Is there a complete gap above band 1 of a hexagonal lattice with plane group p3m1?

An atom in the infinite continuum has H = −∇² + V with

V = 1.5 [cos x + cos y + cos(x − y)] + 0.4 [sin(3x − 2y) − sin(3x − y) + sin(2x − 3y) − sin(2x + y) − sin(x − 3y) + sin(x + 2y)].

The coordinates are the phases bᵢ·r of the cell's reciprocal basis, so ∇² = ∂x² + ∂x∂y + ∂y², with energies in units of ħ²b₁²/2m. Reciprocal vectors G = (h, j) have integer entries, and |G|² = h² + hj + j². Bound Δ = min E₂(k) − max E₁(k), over the whole Brillouin zone of the primitive cell.

Bounds are rounded outwards (lower ones down, upper ones up), and squared distances are rounded up. Percentages and bounds on Δ come from the printed numbers, unless marked “before rounding” or “by slope”.

Term by term V ≥ −(1.5×3 + 0.4×6) = −6.9, and subdividing the cell proves V ≥ v = −4.33. Treated as separate oscillators (uncertified), the wells give Δ ≈ 0.48.

well at (in units of π) | per primitive cell | V | curvatures κ | quanta √(2κ) | lowest level
(2/3, 4/3) | 1 | −4.33 | 8.40, 8.40 | 4.10, 4.10 | −0.23
(1.11, 0.22) | 3 | −2.97 | 3.22, 7.56 | 2.54, 3.89 | 0.25

Symmetry and time reversal leave 1/12 of the zone, a triangle with corners Γ = (0, 0), M = (1/2, 0) and K = (1/3, 1/3), where |k|² ≤ 1/3. Plane waves up to a cutoff give upper bounds. On the rest H(k) ≥ d(G) = (|G| − |k|max)² − 4.33. If every d exceeds −0.7, subtracting Σ V|G⟩⟨G|V/(d + 0.7) over them (Schur) gives a lower matrix, whose levels below −0.7 are lower bounds at every k. Where a coarse search puts the edges, the two matrices give:

G² up to | waves | least d | E₁ at K | E₂ at K
3 | 13 | (√4 − 0.577)² − 4.33 ≈ −2.3 | ≤ −0.941, no lower bound | ≤ −0.808, no lower bound
4 | 19 | (√7 − 0.577)² − 4.33 ≈ −0.1 | [−2.840, −1.056] | [−1.429, −0.893]
13 | 55 | (√16 − 0.577)² − 4.33 ≈ 7.4 | [−1.2161, −1.2077] | [−0.9707, −0.9683]
27 | 97 | (√28 − 0.577)² − 4.33 ≈ 17.9 | [−1.21299, −1.21272] | [−0.969711, −0.969620]
49 | 187 | (√52 − 0.577)² − 4.33 ≈ 39.7 | [−1.212923, −1.212922] | [−0.969689, −0.969688]

With 187 waves, the symmetry points and corners show that Δ ≤ −0.969 + 1.213 = 0.244:

k | levels for V = 0 | E₁ | E₂
Γ | 0, 1 (×6) | [−1.282, −1.281] | [−0.803, −0.802]
M | 1/4 (×2) | [−1.224, −1.223] | [−0.951, −0.950]
K | 1/3 (×3) | [−1.213, −1.212] | [−0.970, −0.969]

In between, use that H(k) − |k|² is affine in k. Cut the domain into six cells and freeze the lowest state of each centre. Its energy is at least E₁ and convex in k, so the corners prove E₁ ≤ −1.182:

corners | top Ritz value there
Γ, (1/4, 0), (1/6, 1/6) | −1.262, −1.250, −1.237
(1/6, 1/6), (1/3, 1/12), (1/4, 1/4) | −1.242, −1.227, −1.215
(1/4, 0), M, (1/6, 1/6) | −1.247, −1.182, −1.236
(1/4, 1/4), (1/3, 1/12), K | −1.220, −1.216, −1.189
(1/3, 1/12), (5/12, 1/6), K | −1.212, −1.215, −1.192
(1/3, 1/12), M, (5/12, 1/6) | −1.221, −1.216, −1.211

For E₂, cut the domain afresh, and in each cell add to the lower matrix a large multiple of the projector on the centre's lowest state. That has rank one, so the least eigenvalue μ is still at most E₂. For any point c, μ − |k − c|² is concave in k, so its least value at the corners bounds the whole cell. With rounded entries this gives E₂ ≥ −0.983:

corners | μ there | c | squared distance to c | least difference
Γ, (1/4, 0), (1/6, 1/6) | −0.804, −0.879, −0.898 | (0.17, 0.16) | 0.082, 0.020, 0.001 | −0.899
(1/6, 1/6), (1/3, 1/12), (1/4, 1/4) | −0.898, −0.933, −0.953 | (1/4, 1/4) | 0.021, 0.021, 0 | −0.954
(1/4, 0), M, (1/6, 1/6) | −0.880, −0.971, −0.898 | (0.48, 0.01) | 0.056, 0.001, 0.074 | −0.972
(1/4, 1/4), (1/3, 1/12), K | −0.952, −0.936, −0.980 | (0.33, 0.3) | 0.013, 0.047, 0.002 | −0.983
(1/3, 1/12), (5/12, 1/6), K | −0.940, −0.961, −0.978 | (0.33, 0.28) | 0.039, 0.011, 0.004 | −0.982
(1/3, 1/12), M, (5/12, 1/6) | −0.938, −0.953, −0.962 | (0.44, 0.12) | 0.017, 0.011, 0.002 | −0.964

Conversely, E₁ ≥ −1.212923 at K and E₂ ≤ −0.969688 there too, so Δ ≤ 0.243235. The slack is the distance to that, as a share of its size. Now bisect the worst cell repeatedly, each half keeping its parent's bound if that is better. Here the corner values and distances aren't rounded. For comparison, the last column uses only that √(E + 4.33) has slope at most 1 in k, with at least as many cells.

cells | max E₁ ≤ | min E₂ ≥ | Δ ≥ | slack | time | Δ ≥, by slope
1 + 1 | −1.133 | −1.016 | 0.117 | 52% | 75 ms | −2.183
6 + 6 | −1.182 | −0.981 | 0.201 | 17% | 0.6 s | −0.918
24 + 24 | −1.21225 | −0.96973 | 0.24252 | 0.29% | 2.2 s | −0.255
100 + 24 | −1.212922 | −0.969730 | 0.243192 | 0.018% | 3.8 s | 0.020

So 0.243192 ≤ Δ ≤ 0.243235, and the gap is complete. Before rounding, the cutoff's uncertainty in the two levels behind the upper bound makes up under 1% of this interval. Discarding the cells whose bounds rule them out puts the maximum within 0.0021 of K and the minimum within 0.016 of K, up to symmetry. The oscillator estimate is about 2.0 times the gap.

The same proof at other depths gives:

V scaled by | max E₁ | min E₂ | Δ
0.25 | [0.081, 0.082] | [0.087, 0.088] | [0.005, 0.007]
0.5 | [−0.271, −0.270] | [−0.231, −0.230] | [0.039, 0.041]
0.75 | [−0.706, −0.705] | [−0.588, −0.587] | [0.117, 0.119]
1 | [−1.212923, −1.212922] | [−0.969730, −0.969688] | [0.243192, 0.243235]